The dipole moment μ_z of calicene from energy bounds alone

Calicene, C₈H₆, has the SMILES C1=CC(=C2C=C2)C=C1, whose order numbers its heavy atoms. It is held planar, with these (y, z) in Å and their images under y → −y: C1 (0.73, −2.14), C2 (1.17, −0.85), C3 (0, 0.02), C4 (0, 1.37), C5 (−0.66, 2.64). Hydrogens lie on the outer bisectors, with C–H = 1.09 Å. Ĥ is the Coulomb Hamiltonian of 8 π electrons (46 more are frozen) in 8 orbitals: π₁² π₂² π₃² π₄² of Hartree–Fock (RHF) in cc-pVDZ, and the 4 virtual π combinations closest to the STO-3G space. Its rounded integrals define a finite-basis problem, not the continuum one. Energies are in mEh, with totals counted from E(RHF) = −306.316 Eh. The Fock levels are π₁ −542 (30% on C4), π₂ −457 (18% each on C1 and C8), π₃ −280 (34% on C3), π₄ −274 (34% each on C2 and C7), π₅ 197 (37% on C4), π₆ 234 (50% each on C5 and C6), π₇ 398 (34% each on C1 and C8) and π₈ 438 (39% on C3). Percentages are uncertified weights of orbitals on atoms and, below, of vectors in excitations i → a of the RHF determinant (only the largest are listed).

ψ is the lowest of 900 ¹A₁ states (in C₂v), and A is the dipole moment μ_z, Σqz over all charges q, about the centre of nuclear charge (in D). Operators are projected on these states. Enclose ⟨A⟩ in ψ from the concavity of the lowest energy of Ĥ + λA, using a sharp floor under the second level and these trial states, found anew at each λ in fixed orbitals: configuration interaction truncated by excitation rank. Bounds are rounded outwards. Widths are taken from the printed bounds; other table entries, intermediate steps and diagnostics use unrounded values.

As exceptions, the worked example's bounds on ⟨A⟩, its δ, each λ* and ratios quoted in the text come from the printed numbers. The Ritz bound U is rounded up, and Temple's L down.

Shell by shell, RHF gives 0.200 (frozen electrons) − 2×7.564 (π₁) + 2×2.700 (π₂) + 2×0.861 (π₃) + 2×6.380 (π₄) ≈ 5.0. A's spectrum lies between A₋ = −62 and A₊ = 61. With ψ as a trial state, the lowest ¹A₁ level of Ĥ + λ(A − 5) obeys E₀(λ) ≤ E₀(0) + λ(⟨A⟩ − 5). So ⟨A⟩ is enclosed by a Ritz bound U ≥ E₀(0) and Temple's L = E − σ²/(β − E) ≤ E₀(±λ), where E and σ are a trial state's mean energy and spread. β is the second level (at λ = 0, 38% π₄ → π₆) rounded down, and is proved by an untimed Cholesky factorization after lifting the lowest state. λ is in mEh per D.

CISDT (289 functions) has U = −78.6. At λ = 10, L = −107.74 − 96.848²/(81 + 107.74) ≈ −157.5, so ⟨A⟩ ≥ 5 + (−157.5 + 78.6)/10 ≈ −3. At λ = −10, L = −87.21 − 76.063²/(159 + 87.21) ≈ −110.8, so ⟨A⟩ ≤ 5 + (−78.6 + 110.8)/10 ≈ 9.
λ | E | σ | β | L | ⟨A⟩
−50 | −538.7 | 78.0 | −315 | −566.0 | ≤ 15
−20 | −140.1 | 62.2 | 108 | −155.8 | ≤ 9
−10 | −87.2 | 76.1 | 159 | −110.8 | ≤ 9
−5 | −77.7 | 84.8 | 179 | −105.8 | ≤ 11
−2 | −77.1 | 89.2 | 188 | −107.2 | ≤ 20
0 | −78.7 | 91.7 | 187 | −110.4 | –
2 | −81.8 | 93.7 | 170 | −116.7 | ≥ −15
5 | −89.1 | 95.7 | 140 | −129.1 | ≥ −6
10 | −107.7 | 96.8 | 81 | −157.5 | ≥ −3
20 | −167.1 | 92.6 | −73 | −258.4 | ≥ −4
50 | −789.6 | 104 | −638 | −861.4 | ≥ −11

Summed over excited states, the uncertified curvature −E₀″(0) is χ = 2×2.78²/272 (38% π₄ → π₆) + 2×4.83²/279 (52% π₃ → π₅) + 2×3.14²/335 (33% π₂ → π₅) + 2×3.22²/510 (46% π₄ → π₇) + … ≈ 0.362. If the uncertainty δ = U − L(0) = 31.8 and χ stayed constant, ±λ would give a width of 2δ/λ + χλ, which is least, 9.6, at λ* = √(63.6/0.362) ≈ 13. Of the actual 12, rounding aside, about 57% comes from the errors of L, 33% from curvature and the rest from the error of U. Upper bounds E cannot replace L: doing so at λ = ±0.5 would claim [3.735, 3.923], and miss the true 3.661.

For each trial space, trying round λ in a range set by λ*, the excitation gap and A's spread, and with the width in units of 1.30, the distance from RHF's 4.96 to the uncertified true 3.66:
trial | dimension | ms each | δ | λ* | best λ tried | lower | upper | width
RHF | 1 | <0.1 | 360 | 45 | 10, −20 | A₋ | 52 | 88
CISD | 81 | 0.3 | 35 | 14 | ±10 | −6 | 10 | 12
CISDT | 289 | 2 | 32 | 13 | ±10 | −3 | 9 | 9.2
CISDTQ | 611 | 15 | 1.8 | 3.2 | 5, −2 | 2.2 | 4.9 | 2.1
CISDTQ5 | 819 | 48 | 1.2 | 2.6 | ±2 | 2.6 | 4.6 | 1.5
CISDTQ56 | 891 | 67 | 0.023 | 0.36 | ±0.5 | 3.52 | 3.80 | 0.22

From CISDT to CISDTQ56, δ shrinks 1400-fold and the width 43-fold. The RHF value, 4.956, is first excluded by CISDTQ, and CISDTQ56 proves that correlation in this space lowers ⟨A⟩ by 1.15 to 1.44 D. ⟨A⟩ is positive, as CISDTQ is the first to prove. Of the uncertified shift, −1.30, changes of occupation (chiefly π₃ −0.068, π₄ −0.076, π₅ +0.084, π₆ +0.055 and π₇ +0.052) supply −0.56. The other −0.74 is off-diagonal, A_pq times the density matrix, with its largest term from π₃–π₅ (2×5.54×(−0.0908) ≈ −1.0).

Varying C3–C4 (moving its two sides rigidly), with new orbitals but λ kept near its best value above, CISDTQ56 gives:
C3–C4 | RHF value | β − U | δ | λ | lower | upper
1.20 Å | 3.76 | 293 | 0.020 | ±0.5 | 2.71 | 2.94
1.35 Å | 4.96 | 271 | 0.023 | ±0.5 | 3.52 | 3.80
1.50 Å | 6.23 | 243 | 0.026 | ±0.5 | 4.40 | 4.75
1.60 Å | 7.1 | 221 | 0.027 | 0.5, −0.2 | 5.12 | 5.51

So ⟨A⟩ rises at each step from 1.20 Å to 1.60 Å.